The first gap of a non-separable two-dimensional optical lattice, without searching the zone

An atom in the infinite continuum has H = −(∂x² + ∂y²) + V, of period 2π in each coordinate, with

V = −C₁ − C₂ + 0.3 C₃ + 0.5 C₄
C₁ = cos x
C₂ = cos y
C₃ = cos 2y
C₄ = cos x cos 2y

All quantities are dimensionless, and Eₙ(k) is the nth Bloch level. Bound Δ = min E₂(k) − max E₁(k).

Bounds are rounded outwards (lower ones down, upper ones up). Percentages and bounds on Δ come from the printed numbers.

First compare with separable potentials. For factors in [−1, 1], a product falls short of 1 by at most the sum of their shortfalls, and is at most the mean of their squares. Both bounds are exact at the origin:

−1 + cos x + cos 2y ≤ C₄ ≤ 1/2 + (1/4) cos 2x + (1/4) cos 4y
V ≥ V₋ = −0.5 − 0.5 cos x − cos y + 0.8 cos 2y
V ≤ V₊ = 0.25 − cos x + 0.125 cos 2x − cos y + 0.3 cos 2y + 0.125 cos 4y

Their bands are sums of one-dimensional bands, whose edges are periodic or antiperiodic levels. Leaving out the constants:

axis | V₋: band 1 starts above | V₋: band 2 starts above | V₊: band 1 ends below
x | −0.114 | 0.464 | −0.324
y | −0.326 | 0.321 | −0.300

So E₁ ≤ 0.25 − 0.324 − 0.3 = −0.374 and, exciting along x, E₂ ≥ −0.5 + 0.464 − 0.326 = −0.362. That proves Δ ≥ 0.012.

Next put walls at x, y = ±π. Every Bloch state is allowed by free (Neumann) walls, and every state within hard (Dirichlet) walls obeys any Bloch condition. So at all k, E₂ is at least the second free level N₂, and E₁ at most the first hard level D₁. The box's states separate by parity. Term by term V ≥ −(1×1 + 1×1 + 0.3×1 + 0.5×1) = −2.8, and subdividing the cell proves V ≥ v = −1.96.

The factor cosⁿ(x/2) vanishes on the walls, and has ⟨−∂x²⟩ = n²/(8n − 4) and ⟨cos hx⟩ = n!²/[(n − h)!(n + h)!]. The product with n = 2 and 1 has kinetic energy 1/3 + 1/4, and ⟨C₁⟩ = 2/3, ⟨C₂⟩ = 1/2, ⟨C₃⟩ = 0 and ⟨C₄⟩ = 0. So D₁ ≤ −0.583, which with the bound from V₋ gives Δ ≥ 0.221.

N₂ is the least of the second all-even free level and the other parities' lowest ones. To see how one is bounded, take the lowest that is odd only in y.

function | kinetic energy t | mean square
f₁ = sin(y/2) | 0.25 | 1/2
f₂ = cos x sin(y/2) | 1.25 | 1/4
f₃ = sin(3y/2) | 2.25 | 1/2
f₄ = cos x sin(3y/2) | 3.25 | 1/4
f₅ = cos 2x sin(y/2) | 4.25 | 1/4
f₆ = cos 2x sin(3y/2) | 6.25 | 1/4
f₇ = sin(5y/2) | 6.25 | 1/2
f₈ = cos x sin(5y/2) | 7.25 | 1/4
f₉ = cos 2x sin(5y/2) | 10.25 | 1/4

C₁f₁ = f₂
C₂f₁ = −(1/2) f₁ + (1/2) f₃
C₃f₁ = −(1/2) f₃ + (1/2) f₇
C₄f₁ = −(1/2) f₄ + (1/2) f₈
Vf₁ = 0.5 f₁ − f₂ − 0.65 f₃ − 0.25 f₄ + 0.15 f₇ + 0.25 f₈
C₁f₂ = (1/2) f₁ + (1/2) f₅
C₂f₂ = −(1/2) f₂ + (1/2) f₄
C₃f₂ = −(1/2) f₄ + (1/2) f₈
C₄f₂ = −(1/4) f₃ − (1/4) f₆ + (1/4) f₇ + (1/4) f₉
Vf₂ = −0.5 f₁ + 0.5 f₂ − 0.125 f₃ − 0.65 f₄ − 0.5 f₅ − 0.125 f₆ + 0.125 f₇ + 0.15 f₈ + 0.125 f₉

Orthogonal to f₁ and f₂, H ≥ t + v ≥ 2.25 − 1.96 = 0.29. So E = −0.41 is a lower bound if the Schur complement of H − E on f₁ and f₂ is nonnegative. Each other function lowers that by at most the product of its couplings over t + v − E, which leaves 1/2 × [[a, b], [b, c]], with
a = 1.16 − 0.4225/0.7 − 0.03125/1.7 − 0.0225/4.7 − 0.03125/5.7 ≥ 0.527
c = 1.08 − 0.015625/0.7 − 0.21125/1.7 − 0.125/2.7 − 0.0234375/4.7 − 0.01125/5.7 − 0.0078125/8.7 ≥ 0.879
|b| = |−0.5 − 0.08125/0.7 − 0.08125/1.7 − 0.01875/4.7 − 0.01875/5.7| ≤ 0.672
As a > 0 and ac ≥ b², this level is at least −0.41. That is no better than the −0.362 from V₋.

In large bases of sines and cosines, Ritz's method and a Schur complement, with V ≥ −1.96 on the omitted functions, give:

walls | first function | its energy | lowest level | second level
free | 1 | 0 | [−0.705, −0.704] | [0.887, 0.888]
free | sin(y/2) | 0.75 | [0.01365, 0.01366] | –
free | sin(x/2) | 0.75 | [0.240, 0.241] | –
free | sin(x/2) sin(y/2) | 1.5 | [1.117, 1.118] | –
hard | cos(x/2) cos(y/2) | −0.5 | [−0.62633, −0.62632] | –

So N₂ ≥ 0.01365, from the sin(y/2) level, D₁ ≤ −0.62632, and Δ ≥ 0.63997. Conversely, E₂ ≤ 0.01366 at k = (0, 1/2) and E₁ ≥ −0.62633 at (1/2, 1/2), so Δ ≤ 0.63999. Reflected in the walls, a box's states are Bloch states, and here the walls lose nothing within the precision. Smaller bases, with at least one function for each level, fall short of that upper bound on Δ as follows.

kinetic energy up to | free functions | N₂ ≥ | D₁ ≤ | Δ ≥ | relative shortfall | time
1 | 6 | −1.06 | −0.49 | −0.57 | 189% | 10 ms
2.5 | 13 | −0.19 | −0.61 | 0.42 | 34% | 21 ms
5 | 22 | 0.010 | −0.611 | 0.621 | 3.0% | 10 ms
10 | 39 | 0.01340 | −0.62606 | 0.63946 | 0.083% | 9 ms
20 | 71 | 0.01365 | −0.62631 | 0.63996 | 0.0047% | 10 ms

Moving one pair of walls to 0 and 2π gives N₂ ≥ −0.672 and D₁ ≤ 0.277 for x; N₂ ≥ −0.661 and D₁ ≤ 0.036 for y. Each of these fails to separate the bands.